Using the spin of an open shell in a 2-RDM bound: 5 electrons in 5 orbitals of the radical anion of crotonaldehyde

C₄H₆O⁻, the radical anion of crotonaldehyde (SMILES C/C=C/C=O, with its heavy atoms numbered from the left). Bond lengths in Å: C2–C3, C3–C4 1.39; C4–O 1.27; C2–H9 1.08. We keep 5 electrons in 5 localized ROHF/6-31G orbitals of the doublet, and freeze the other 34. Filled in the mean field: 1 = σ(C2–H9), 2 = π(C2–C3–C4). Half filled: 3 = p(C2) − p(C4) + p(O). Empty: 4 = π*(C3–C4), 5 = σ*(C2–H9).

H = Σ h_pq E_pq + ½ Σ (pq|rs)(E_pq E_rs − δ_qr E_ps), where E_pq = a_p†a_q + b_p†b_q, and a and b annihilate up and down electrons. Our bounds are for this finite model, defined by these rounded integrals, with h_pq = h_qp, (pq|rs) = (qp|rs) = (rs|pq) and all others zero. All energies are in millihartree.
h11 = −2113, h22 = −1533, h33 = −1256, h44 = −894, h55 = −1227, h15 = −163, h23 = −206, h24 = −30, h34 = 241
(11|11) = 681, (11|22) = 318, (11|33) = 341, (11|44) = 246, (11|55) = 640, (22|22) = 412, (22|33) = 341, (22|44) = 371, (22|55) = 324, (33|33) = 344, (33|44) = 329, (33|55) = 345, (44|44) = 442, (44|55) = 250, (55|55) = 650
(12|12) = 12, (13|13) = 23, (14|14) = 5, (15|15) = 158, (23|23) = 87, (24|24) = 73, (25|25) = 8, (34|34) = 89, (35|35) = 15, (45|45) = 4
(11|15) = 1, (11|23) = 99, (11|24) = −23, (11|34) = −86, (22|15) = 57, (22|23) = −7, (22|24) = 53, (22|34) = −54, (33|15) = 64, (33|23) = 31, (33|24) = −10, (33|34) = −28, (44|15) = 34, (44|23) = −64, (44|24) = 18, (44|34) = 34, (55|15) = 4, (55|23) = 101, (55|24) = −21, (55|34) = −90
(12|13) = 16, (12|14) = −8, (12|25) = 8, (12|35) = 11, (12|45) = −6, (13|14) = −11, (13|25) = 11, (13|35) = 16, (13|45) = −8, (14|25) = −5, (14|35) = −8, (14|45) = 4, (15|23) = 34, (15|24) = −5, (15|34) = −31, (23|24) = −27, (23|34) = −51, (24|34) = −39, (25|35) = 11, (25|45) = −5, (35|45) = −8

How cheaply can we narrow the window on the energy E of the lowest doublet, and how much comes from its spin alone? The variational 2-RDM (two-electron reduced density matrix) lower bound, or bootstrap, is a semidefinite program. Its unknowns are the one- and two-body moments (expectation values), and it minimizes ⟨H⟩ under conditions that the true state meets. The moments that it finds, the minimizer, need not be those of any state. They can be taken real, and averaged over spin rotations and the changes of orbitals' signs that leave H unchanged. For an open shell, averaging over rotations makes the program smaller but the bound weaker. We start with the sum rules ⟨N⟩ = 5, ⟨E_pq N⟩ = 5⟨E_pq⟩ and ⟨S²⟩ = ¾, and with ⟨O†O⟩ ≥ 0 for every O that removes two electrons (the P condition), adds two (Q) or moves one (G). Our plan from the start is to take the state with Sz = S in place of the average over rotations. In the first step we compare that with some cheap conditions, and then we set a target for the gap. At each later step we try further conditions, going on to larger ones, up to a limit, if none gains much. We shortlist them by their results, and from that list keep the cheapest that meets the target, or else the cheapest that gains at least two thirds as much as the best.

For orbital 1, say, α1 = a1†a1, β1 = b1†b1, α1′ = 1 − α1, n1 = E11, m1 = 2 − n1, q1 = n1 − 1, S1 is its spin, and z1 and s1 project on zero and single occupation. A configuration lists the number of electrons in each orbital. The upper bound comes from a trial state, here the lowest doublet eigenvector, at −4987.598. Its main configurations, with their weights rounded down, are 22100 95.6%, 21110 1.5%, 20120 0.80%, 02102 0.72%, 22010 0.55%, 21020 0.24%. Numbers are computed in floating point unless they are called proved. Proved bounds are rounded outwards. Unproved energies and gains can be off by 1 in their last digit, as we round them so that they add up. Working uses the printed numbers, an expectation value given without working uses the unrounded moments, and a 0 may be a small number rounded.

Step 1. P, Q and G give −4992.192, which leaves a gap of 4.594. We show a few of the moments, rounded, in units of 10⁻⁴. We mostly pick ones that differ a lot from the trial state's, or that a test below depends on.
moment | meaning | trial state | minimizer
s3 | orbital 3 singly occupied | 9877 | 9912
z1 | σ(C2–H9) empty | 76 | 96
z2 | π(C2–C3–C4) empty | 102 | 193
S1·S4 | spin correlation of σ(C2–H9) and π*(C3–C4) | 1 | 15
S3·S4 | spin correlation of orbital 3 and π*(C3–C4) | −61 | −22
E32² | a pair from π(C2–C3–C4) to orbital 3 | −70 | −132
E42² | a pair from π(C2–C3–C4) to π*(C3–C4) | −1770 | −2105
Against the trial state, the minimizer changes the terms of H that move no electrons by +4.24. Among the others, it saves most on moving a pair from π(C2–C3–C4) to π*(C3–C4) (−2.45), then two electrons from π(C2–C3–C4) and orbital 3 to π*(C3–C4) (−1.28), then two electrons from σ(C2–H9) and π(C2–C3–C4) to orbital 3 and σ*(C2–H9) (−1.09).

In this step we search separately for inequalities that involve the total spin, and reserve up to two numbered tests for them, even if other kinds of test promise more. To find the other numbered tests, we scan thousands of simple inequalities and equations at the minimizer, and pick a few that it breaks, favouring short ones with a large estimated gain.

(1) While π*(C3–C4) holds one electron, the other orbitals have spin 0 or 1, to make ½ in all. Then S4·S = ½(S² + S4² − (S − S4)²) is ¾ or −¼. So S4·S ≤ ¾ s4.
⟨S4·S⟩ = ⟨¾ s4 + S1·S4 + S2·S4 + S3·S4 + S4·S5⟩ = ¾(160) + 15 + 17 + (−22) + 0 = 130
⟨¾ s4 − S4·S⟩ = ¾(160) − 130 = −10, which is impossible. The trial state gives 26.5. Mixing in 10/36.5 ≈ 27% of the trial state would repair it, so alone it can close at most that much of the gap.

(2) The spin of π*(C3–C4) can couple to σ(C2–H9) only while that holds one electron, and S1·S4 is −¾ in a singlet and ¼ in a triplet. So S1·S4 ≤ ¼ s1.
⟨¼ s1 − S1·S4⟩ = ¼(8) − 15 = −13, which is impossible. The trial state gives 4.7. So alone it can close at most 13/17.7 ≈ 73% of the gap.

(3) An orbital that is empty or doubly occupied acts as a spin ½ (Anderson's pseudospin), which adding a pair flips. W = ¼[(n2 − 1)(n3 − 1) − (E23² + E32²)] is a product of the pseudospins of π(C2–C3–C4) and orbital 3. It is ¼ or −¾ if neither is singly occupied, and otherwise 0. So W ≤ ¼(1 − s3).
⟨¼(1 − s3) − W⟩ = ⟨¼ − ¼ q3 − ¼ s3 + ¼ m2q3 + ½ E32²⟩ = 2500 − ¼(−53) − ¼(9912) + ¼(31) + ½(−132) = −23, which is impossible. The trial state gives 16.5. So alone it can close at most 23/39.5 ≈ 58% of the gap.

Erdahl's T1 condition is ⟨O†O + OO†⟩ ≥ 0 for any sum O of products of three annihilators. The three-body terms cancel. T2 is like T1, but for products of a creator followed by two annihilators. T2′ extends T2 by letting each of its two squares add its own single annihilators, on any of the same orbitals, to O. Braces limit O to some orbitals. Three sets in braces give the orbitals for each of O's three factors. Doublet or quartet limits O to that spin. We can ask that a few orbitals have a positive reduced density matrix, with only the electron numbers and spins that the other orbitals can complete. Its higher moments are new unknowns, shared with any other condition on those orbitals.
A condition's cost is its number of Lagrange multipliers: one for an equation or inequality, and r(r + 1)/2 for each spin block with r rows, which makes 1000 for P, Q and G. Its least eigenvalue is that of its matrix at the current minimizer, in the moments' units, with a row for each distinct product of operators. Its gain is the rise in the bound when we add it and solve again. A density matrix has a row for each allowed state. Higher moments are chosen to make the least eigenvalue as large as possible, even where kept conditions share them.
Instead of averaging over rotations, we can take the member |ψ⟩ of the multiplet with Sz = S. Its up and down moments are then separate unknowns, the sum rules say that N↑ − 3, N↓ − 2 and S₊ = Σ a_p†b_p annihilate it, and each block has one change in Sz instead of one spin.
To search for good orbitals for a type of condition, we estimate the gains of many choices, solve with up to three of the most promising, and list the best. Other candidates may just take the orbitals of a numbered test. In all we solve with 15 conditions, and list 11.
condition | cost | least eigenvalue | gain
(2) alone | 1 | – | 0.035
(1) alone | 1 | – | 0.013
(3) alone | 1 | – | 0.127
(1) for every choice of orbitals | 5 | – | 0.022
density matrix of {2,3} | 15 | −14 | 0.270
density matrix of {1,4} | 15 | −6.6 | 0.035
T1 on {2,3,4} | 37 | −82 | 1.535
quartet T1 | 55 | −13 | 0.337
T2 on {2,3,4}†{2,4}{2,3,4} | 345 | −108 | 1.162
T2′ on {2,3,4} | 606 | −128 | 1.511
P, Q and G for Sz = S | 2795 | – | 3.438
Taking Sz = S gains most in this table, but we put a low cap on the others' cost. Adding all of T1 instead would gain 3.945 at a cost of 875. As planned, we take Sz = S from now on, and the gap falls to 1.156. We set a target of 0.15.

Step 2.
moment | meaning | trial state | minimizer
z1 | σ(C2–H9) empty | 76 | 83
n4n5 | electrons in π*(C3–C4) times electrons in σ*(C2–H9) | 16 | 54
α3 − β3 | spin density of orbital 3 | 9664 | 9658
α4 − β4 | spin density of π*(C3–C4) | 203 | 213
E51² | a pair from σ(C2–H9) to σ*(C2–H9) | −1726 | −1776

(4) In a doublet, the spins of π(C2–C3–C4) and orbital 3 are correlated equally along every axis, since 3 S2z S3z − S2·S3 has spin 2, which can't couple ½ to ½.
⟨3 S2z S3z − S2·S3⟩ = ⟨−½ α2′α3 + ½ β2′α3 + ½ α2′β3 + a2†b3†b2a3 − ½ β2′β3⟩ = −½(145) + ½(133) + ½(26) + 62 − ½(143) = −2.5, which is impossible.

(5) This tests the amplitude for moving an electron from σ(C2–H9) to σ*(C2–H9) with the T2 operators u = a1†b1b5, v = a3†b1b3 and w = a3†b1b4, writing (u,v) for ⟨u†v + vu†⟩.
(u,u) = ⟨α1′β1β5 + α1β1′β5′⟩ = ⟨β1′ − α1′β1′ + α1′β5 − β1′β5⟩ = 91 − 83 + 81 − 88 = 1
(v,v) = ⟨β1α3′β3 + β1′α3β3′⟩ = ⟨β3 + β1′α3 − β1′β3 − α3β3⟩ = 144 + 74 − 15 − 35 = 168
(w,w) = ⟨β1α3′β4 + β1′α3β4′⟩ = ⟨β4 + β1′α3 − β1′β4 − α3β4⟩ = 128 + 74 − 9 − 100 = 93
(u,v) = ⟨−a3†b5†b3a1⟩ = 29
(u,w) = ⟨−a3†b5†b4a1⟩ = −8
(v,w) = ⟨b4†b3 − b4†b3β1′ − b4†b3α3⟩ = −5 − (−5) − (−54) = 54
For O = 5u − v + w, (O,O) = 25(1) + 168 + 93 − 10(29) + 10(−8) − 2(54) = −192, which is impossible. The trial state gives 85.

Spin-resolved P, Q and G count only the part of O|ψ⟩ whose spin equals its Sz = M ≥ 0. With O′ = [S₊, O] and O″ = [S₊, O′], its squared norm is ⟨O†O⟩ − ⟨O′†O′⟩/(2M + 2) + ⟨O″†O″⟩/(2(2M + 2)(2M + 3)). The quadrupole sum rules say that all two-body operators of spin 2 have zero expectation in a doublet.
We solve with 10 conditions, and list 8.
condition | cost | least eigenvalue | gain
quadrupole sum rules | 55 | – | 0.098
T2 on {2,3,4}†{1}{5} | 102 | −6.2 | 0.064
(5) for every choice of orbitals | 120 | – | 0.071
spin-resolved P | 380 | −3.2 | 0.011
spin-resolved Q | 380 | −2.7 | 0.012
T2 on {1,3}†{1}{3,4,5} | 384 | −7.4 | 0.100
T1 on {1,5}{1,2,3}{1,2,5} | 440 | −13 | 0.582
spin-resolved G | 1600 | −8.5 | 0.242
We keep T1 on {1,5}{1,2,3}{1,2,5}, and the gap falls to 0.574.

Step 3. The unit is now 10⁻⁵.
moment | meaning | trial state | minimizer
m1n4 | holes in σ(C2–H9) times electrons in π*(C3–C4) | 170 | 1111
n4n5 | electrons in π*(C3–C4) times electrons in σ*(C2–H9) | 159 | 1039
α2 − β2 | spin density of π(C2–C3–C4) | 1181 | 1150
α5 − β5 | spin density of σ*(C2–H9) | 104 | 152
E41E53 | electrons from σ(C2–H9) to π*(C3–C4) and from orbital 3 to σ*(C2–H9) | −519 | 331

(6) In a doublet, the spins of π(C2–C3–C4) and π*(C3–C4) are correlated equally along every axis, since 3 S2z S4z − S2·S4 has spin 2, which can't couple ½ to ½.
⟨3 S2z S4z − S2·S4⟩ = ⟨−½ α2′α4 + ½ β2′α4 + ½ α2′β4 + a2†b4†b2a4 − ½ β2′β4⟩ = −½(1412) + ½(2285) + ½(844) + (−243) − ½(1258) = −13.5, which is impossible.

We solve with 9 conditions, and list 7.
condition | cost | least eigenvalue | gain
quadrupole sum rules | 55 | – | 0.068
T1 on {1,5}{1,5}{2,3,4} | 252 | −146 | 0.308
spin-resolved P | 380 | −31 | 0.027
spin-resolved Q | 380 | −46 | 0.031
T2 on {1,5}†{2,3}{2,4} | 462 | −177 | 0.216
density matrices of {1,2,5}, {1,3,5} and {2,3,4} | 615 | – | 0.260
spin-resolved G | 1600 | −144 | 0.237
The last addition has raised the gain of spin-resolved P from 0.011 to 0.027. We keep T1 on {1,5}{1,5}{2,3,4}, and the gap falls to 0.266.

Step 4.
moment | meaning | trial state | minimizer
m1n5 | holes in σ(C2–H9) times electrons in σ*(C2–H9) | 3247 | 3293
n4n5 | electrons in π*(C3–C4) times electrons in σ*(C2–H9) | 159 | 422
α2 − β2 | spin density of π(C2–C3–C4) | 1181 | 1166
α5 − β5 | spin density of σ*(C2–H9) | 104 | 125
E51E43 | electrons from σ(C2–H9) to σ*(C2–H9) and from orbital 3 to π*(C3–C4) | 3261 | 3635
Against the trial state, the minimizer changes the terms of H that move no electrons by +0.387. Among the others, it saves most on moving two electrons from σ(C2–H9) and orbital 3 to π*(C3–C4) and σ*(C2–H9) (−0.247), then two electrons from σ(C2–H9) and π(C2–C3–C4) to orbital 3 and σ*(C2–H9) (−0.170).

(7) This tests the amplitude for moving two electrons from orbital 3 and π*(C3–C4) to σ*(C2–H9) with the T1 operators u = a1a5b5 and v = a1b3a4.
(u,u) = ⟨α1α5β5 + α1′α5′β5′⟩ = ⟨α1′ − α1′α5 − α1′β5 + α5β5⟩ = 868 − 863 − 759 + 762 = 8
(v,v) = ⟨α1β3α4 + α1′β3′α4′⟩ = ⟨α1′ − α1′β3 − α1′α4 + β3α4⟩ = 868 − 73 − 102 + 1244 = 1937
(u,v) = ⟨−a5†b5†b3a4⟩ = 168
For O = 13u − v, (O,O) = 169(8) + 1937 − 26(168) = −1079, which is impossible. The trial state gives 241. So alone it can close at most 1079/1320 ≈ 82% of the gap.

(8) This tests the amplitude for moving two electrons from σ(C2–H9) and σ*(C2–H9) to orbital 3 and π*(C3–C4) with the T2 operators u = a3†b1b5, v = a4†b1b5, w = a5†b3b5 and x = a5†b4b5.
(u,u) = ⟨β1α3′β5 + β1′α3β5′⟩ = ⟨β5 + β1′α3 − β1′β5 − α3β5⟩ = 29
(v,v) = ⟨β1α4′β5 + β1′α4β5′⟩ = ⟨β5 + β1′α4 − β1′β5 − α4β5⟩ = 30
(w,w) = ⟨β3α5′β5 + β3′α5β5′⟩ = ⟨α5 − β3α5 + β3β5 − α5β5⟩ = 81
(x,x) = ⟨β4α5′β5 + β4′α5β5′⟩ = ⟨α5 − β4α5 + β4β5 − α5β5⟩ = 151
(u,v) = ⟨a4†a3β1′ − a4†a3β5⟩ = 5
(u,w) = ⟨−a5†b1†b3a3⟩ = 47
(u,x) = ⟨−a3†b4†b1a5⟩ = −10
(v,w) = ⟨−a4†b3†b1a5⟩ = −44
(v,x) = ⟨−a4†b4†b1a5⟩ = 2
(w,x) = ⟨−b4†b3α5 + b4†b3β5⟩ = 32
For O = 3u − 3v − 3w + x, (O,O) = 9(29) + 9(30) + 9(81) + 151 − 18(5) − 18(47) + 6(−10) + 18(−44) − 6(2) − 6(32) = −581, which is impossible. The trial state gives 289. So alone it can close at most 581/870 ≈ 67% of the gap.

We solve with 12 conditions, and list 11.
condition | cost | least eigenvalue | gain
(7) alone | 1 | – | 0.014
(8) alone | 1 | – | 0.004
(8) with any coefficients | 10 | −21 | 0.004
quadrupole sum rules | 55 | – | 0.028
(7) for every choice of orbitals | 120 | – | 0.014
T2 on {5}†{2,3}{3,4} | 122 | −28 | 0.004
spin-resolved P | 380 | −10 | 0.009
spin-resolved Q | 380 | −17 | 0.016
T1 on {2,3}{1,3,4}{1,3,4} | 400 | −35 | 0.044
density matrices of {1,3,4}, {1,3,5} and {2,3,4} | 615 | – | 0.116
spin-resolved G | 1600 | −49 | 0.089
We keep the density matrices of {1,3,4}, {1,3,5} and {2,3,4}, and the gap falls to 0.150.

That meets the target, to these digits. All three spin-resolved conditions and the quadrupole sum rules, in place of our additions, would leave 0.830. Leaving out each addition in turn would lose 0.028, 0.176 and 0.116. For comparison, P, Q and G for Sz = S would leave 0.042 with all of T1 at a cost of 2660, or 0.005 with all of T2′ at a cost of 36960.

For the conditions that we kept, the Lagrange multipliers write H as a constant plus terms with nonnegative expectation values (a sum-of-squares certificate, too long to print). Rounding them and the trial state, checking in exact arithmetic and rounding the result outwards proves −4987.749 ≤ E ≤ −4987.598. Strictly, that window is slightly wider than the target.
Evaluating the certificate in the trial state shows where the remaining gap is, rounded so as to add up: 0.016 in P, 0.015 in Q, 0.068 in G, 0.009 in T1 on {1,5}{1,2,3}{1,2,5}, 0.011 in T1 on {1,5}{1,5}{2,3,4} and 0.031 in the density matrices of {1,3,4}, {1,3,5} and {2,3,4}.